Rabi-coupled bosons on the diamond lattice at filling 1/2

Each site of the infinite diamond lattice holds any number of bosons a and b, with n = n_a + n_b. A site has 4 neighbours.
H = −Σ_⟨ij⟩ K_ij + Σ u_i, with K_ij = a_i†a_j + b_i†b_j + h.c. and u = 6n_a(n_a − 1) + 6n_b(n_b − 1) − 6n_a n_b − (3/2)(a†b + b†a).
Bound e, the lowest energy per site at mean density ⟨n⟩ = 1/2.

Bounds and percentage ranges are rounded outwards (lower ends down, upper ends up). Gaps and other percentages come from the printed numbers.

Anderson's bound writes H as a sum of overlapping cluster Hamiltonians h, each at least its lowest level. A chemical potential handles the density: replacing u by v = u + 6.22n shifts e by 3.11. Each h conserves N = Σ n, so small N can be diagonalized (levels at or near the minimum are rounded down, to certified floors). For the tail of large N, h is bounded by a sum of one-site floors, since ±K_ij ≤ n_i + n_j, and minimizing over the composition, with a†b + b†a ≤ n, gives u ≥ (3/2)n² − (15/2)n.
A bond has h = −K₁₂ + ¼(v₁ + v₂). On |b, b⟩, |a, b⟩, |a, a⟩, |b², 0⟩, |ab, 0⟩, |a², 0⟩ (symmetrized) it is [3.11, −(3/8)√2, 0, −2, 0, 0; −(3/8)√2, 3.11, −(3/8)√2, 0, −2, 0; 0, −(3/8)√2, 3.11, 0, 0, −2; −2, 0, 0, 6.11, −(3/8)√2, 0; 0, −2, 0, −(3/8)√2, 1.61, −(3/8)√2; 0, 0, −2, 0, −(3/8)√2, 6.11]. For N = 0…6 the lowest levels are 0, 0.18, −0.0007, 0.347, 0.679, 1.654, 2.801. For whole n the floor is 0.375n² − 1.32n ≥ 1.3n − 4.485 on each end, so h ≥ 1.3N − 8.97, which is at least 0.13 from N = 7 on. So e ≥ −3.11 + 2 × (−0.0007) ≥ −3.112.

For the star of bonds around a site, let h be 0.31u + 2.38n at the centre, plus the mean of 0.69u + 3.45n − 2K over its 4 neighbours. For N = 0…3 the lowest levels are 0, 0.064, 0.001, 0.003, and none is below 0.003 from there to N = 18. For whole n the floor is 0.465n² − 1.945n ≥ n − 4.65 on the centre and 0.25875n² − 0.93125n ≥ n − 3.585 on each of 4 tips, so h ≥ N − 18.99, which is at least 0.01 from N = 19 on. The stars add up to H with u replaced by u + 5.83n, so e ≥ −2.915 + 0 ≥ −2.915.

Trial states bound e from above. The best Gutzwiller product of one-site states that was found has probabilities P(0), P(1), … ≈ 0.614, 0.282, 0.096, 0.008, <0.001, … with |⟨a⟩| = 0.48 and |⟨b⟩| = 0.48. From its unrounded amplitudes, on-site energy −1.017 and hopping −1.814 give e ≤ −2.831. Products of clusters of 2 sites, holding 1/4 of the bonds, give −2.836. Those of 3 sites, holding 1/3 of the bonds, give −2.838.

In the table, a cluster's bonds first have equal weights within a class, each with its share of its ends. Then each u, n and bond gets its own weight. The chemical potential is optimized for every entry. Sectors up to the listed N are certified one by one, on symmetric states, which hold the lowest level by Perron–Frobenius. An asterisk means that the tail's floor is reached, so a higher N could do better. Gaps from the reweighted bounds to −2.838 are relative to T = 1.82, the size of the hopping energy in the cluster product.
clusters | sites | N ≤ | states in the largest sector | e ≥ (equal) | e ≥ (reweighted) | gap | seconds
bonds | 2 | 18 | 670 | −3.111 | −3.111 | 15% | 0.3
pairs of adjacent bonds | 3 | 14 | 5916 | −2.990 | −2.984 | 8.0% | 1
stars | 5 | 18 | 237935 | −3.081* | −2.914* | 4.2% | 80

For the stars, leaving the weights of n or of u unoptimized gives −2.995 or −3.001. With all weights free, also making equivalent sites agree on every P(n) up to n = 4 gives −2.897. Thus −2.897 ≤ e ≤ −2.838, and the Gutzwiller bound is too high by 0.38% to 3.7% of T.

With the hopping scaled by s, using reweighted pairs of adjacent bonds:
s | e ≥ | Gutzwiller e ≤
1/4 | −1.752 | −1.643
1/2 | −2.095 | −1.967
3/4 | −2.524 | −2.385
5/4 | −3.457 | −3.290
3/2 | −3.938 | −3.757
2 | −4.912 | −4.706
As e is concave in s, the true hopping energy at s = 1 is at least (−4.912 + 2.838)/1 = −2.074 and at most (−2.838 + 2.095)/0.5 = −1.486.